Deep tunnelling of CD₃ in methyl hypofluorite

The CD₃ group of methyl hypofluorite (SMILES COF) turns about its C–O bond. In cm⁻¹, on 2π-periodic functions,

H = −3.85 d²/dφ² + V, V = 1215(1 − cos 3φ)/2 − 2(1 − cos 6φ)/2.

V was fitted to CCSD(T)/def2-TZVPP energies along a relaxed scan, and F = 3.85 comes from the reduced moment of inertia; the rounded numbers define H.

The ground state, of energy E₀, has period 2π/3. The lowest level whose state gains a phase exp(2πi/3) over that angle lies higher by δ. Bound δ without subtracting two energies. All claims are about this model, not about experiment.

Bounds on E₀, δ and the integrals M and R are rounded outwards (lower ones down, upper ones up), but the tabulated q± and ψ± to the nearest. Ratios, percentages and bounds on δ come from the printed numbers.

Put θ = 3φ, let ψ be the ground state, and write M = ∫ψ² dθ and R = ∫ψ⁻² dθ over one period. Write the other state as fψ, with f(θ + 2π) = exp(2πi/3)f(θ). Then δ = min 34.65∫ψ²|f′|²/∫ψ²|f|². Over any period f changes by √3|f|, so by Cauchy–Schwarz 3|f|² ≤ R∫ψ²|f′|², and δ ≥ 103.95/(MR). Since 4·2 < 1215, V rises all the way from θ = 0 to π, and ψ falls. Now try f = 1 + (exp(2πi/3) − 1)t, with t(θ) = R⁻¹∫₀^θ ψ⁻². It has |f|² = 1 − 3t(1 − t), and ψ²t ≤ θ/R up to π, so ∫ψ²|f|² ≥ M − 3π²/R and δ ≤ 103.95/(MR − 3π²).

A rough E₀ is enough. With c = cos θ, exp(2.82c) has local energy 329.9493 − 509.787c + 277.5507c² ≥ 95.8, which is Barta's lower bound. The state cos^10(θ/2) has ⟨c⟩ = 10/11 and energy 34.65·10²/76 + 1215/22 − 2·21/(11·12) ≈ 45.59 + 55.23 − 0.32. So 95.8 ≤ E₀ ≤ 100.6.

Start at the barrier top with ψ = 1, ψ′ = 0, and follow ψ″ = qψ, q = (V − E₀)/34.65, into the well. By Sturm's comparison a larger q makes ψ larger. On 6 steps of 30°, use q₊ = (max V − 95.8)/34.65 or q₋ = (min V − 100.6)/34.65, with values of ψ± at each step's end:

θ | V | q₋ | q₊ | ψ₋ | ψ₊
180° to 150° | 1215.0 to 1133.1 | 29.80 | 32.30 | 8.74 | 9.83
150° to 120° | 1133.1 to 909.8 | 23.35 | 29.94 | 116 | 175
120° to 90° | 909.8 to 605.5 | 14.57 | 23.49 | 972 | 2360
90° to 60° | 605.5 to 302.3 | 5.820 | 14.71 | 4370 | 19900
60° to 30° | 302.3 to 80.9 | −0.5688 | 5.958 | 9610 | 90300
30° to 0° | 80.9 to 0.0 | −2.903 | −0.4303 | held | 202000

The first entries are cosh(5.459π/6) and cosh(5.683π/6). ψ₋ is held constant from the step on which it would turn down, since the true ψ keeps rising. Integrating exactly, M ≤ 2∫ψ₊² ≤ 2.70×10¹⁰ and R ≤ 2∫ψ₋⁻² ≤ 0.367, which already proves δ ≥ 1.04×10⁻⁸ cm⁻¹. The table refines the steps, and its starred rows use 100.079 ≤ E₀ ≤ 100.08, from 13 plane waves and a Schur complement.

steps | M | R | δ | upper/lower | time
6 | [1.58×10⁸, 2.70×10¹⁰] | [0.351, 0.367] | [1.04×10⁻⁸, 1.88×10⁻⁶] | 180 | 2 ms
20 | [1.12×10⁹, 5.54×10⁹] | [0.3522, 0.3548] | [5.28×10⁻⁸, 2.64×10⁻⁷] | 5.0 | 3 ms
100 | [2.06×10⁹, 3.10×10⁹] | [0.3525, 0.3536] | [9.48×10⁻⁸, 1.44×10⁻⁷] | 1.52 | 8 ms
500 | [2.33×10⁹, 2.76×10⁹] | [0.35263, 0.35346] | [1.06×10⁻⁷, 1.27×10⁻⁷] | 1.20 | 30 ms
2500 | [2.38×10⁹, 2.69×10⁹] | [0.35265, 0.35344] | [1.09×10⁻⁷, 1.24×10⁻⁷] | 1.14 | 200 ms
2500* | [2.415×10⁹, 2.445×10⁹] | [0.353338, 0.353350] | [1.203×10⁻⁷, 1.219×10⁻⁷] | 1.013 | 200 ms
20000* | [2.4283×10⁹, 2.4321×10⁹] | [0.3533434, 0.3533451] | [1.2096×10⁻⁷, 1.2116×10⁻⁷] | 1.0017 | 1.4 s

At 2500 steps the rough E₀ accounts for 90% of ln(upper/lower). In the end E₀ is known to 0.001 cm⁻¹ and δ to 2.0×10⁻¹⁰, or 0.17% of itself; subtraction would need both levels to 13 digits (uncertified, it gives 1.2105×10⁻⁷). Half a tunnelling period of the CD₃ group in methyl hypofluorite is about 0.00014 s. Mathieu's deep-well formula 207.9·√(2/π)·s^(3/4)·exp(−4√s), with s = 1215/34.65 ≈ 35.0649 and the term −2(1 − cos 6φ)/2 ignored, gives 1.23×10⁻⁷, or 1.02 times the lower bound.

Gaps and ratios use the printed bounds unless stated. Intermediate decimals and uncertified values are each rounded from full precision. The final bounds are the row with 20000 steps, and the worked staircase is the first row.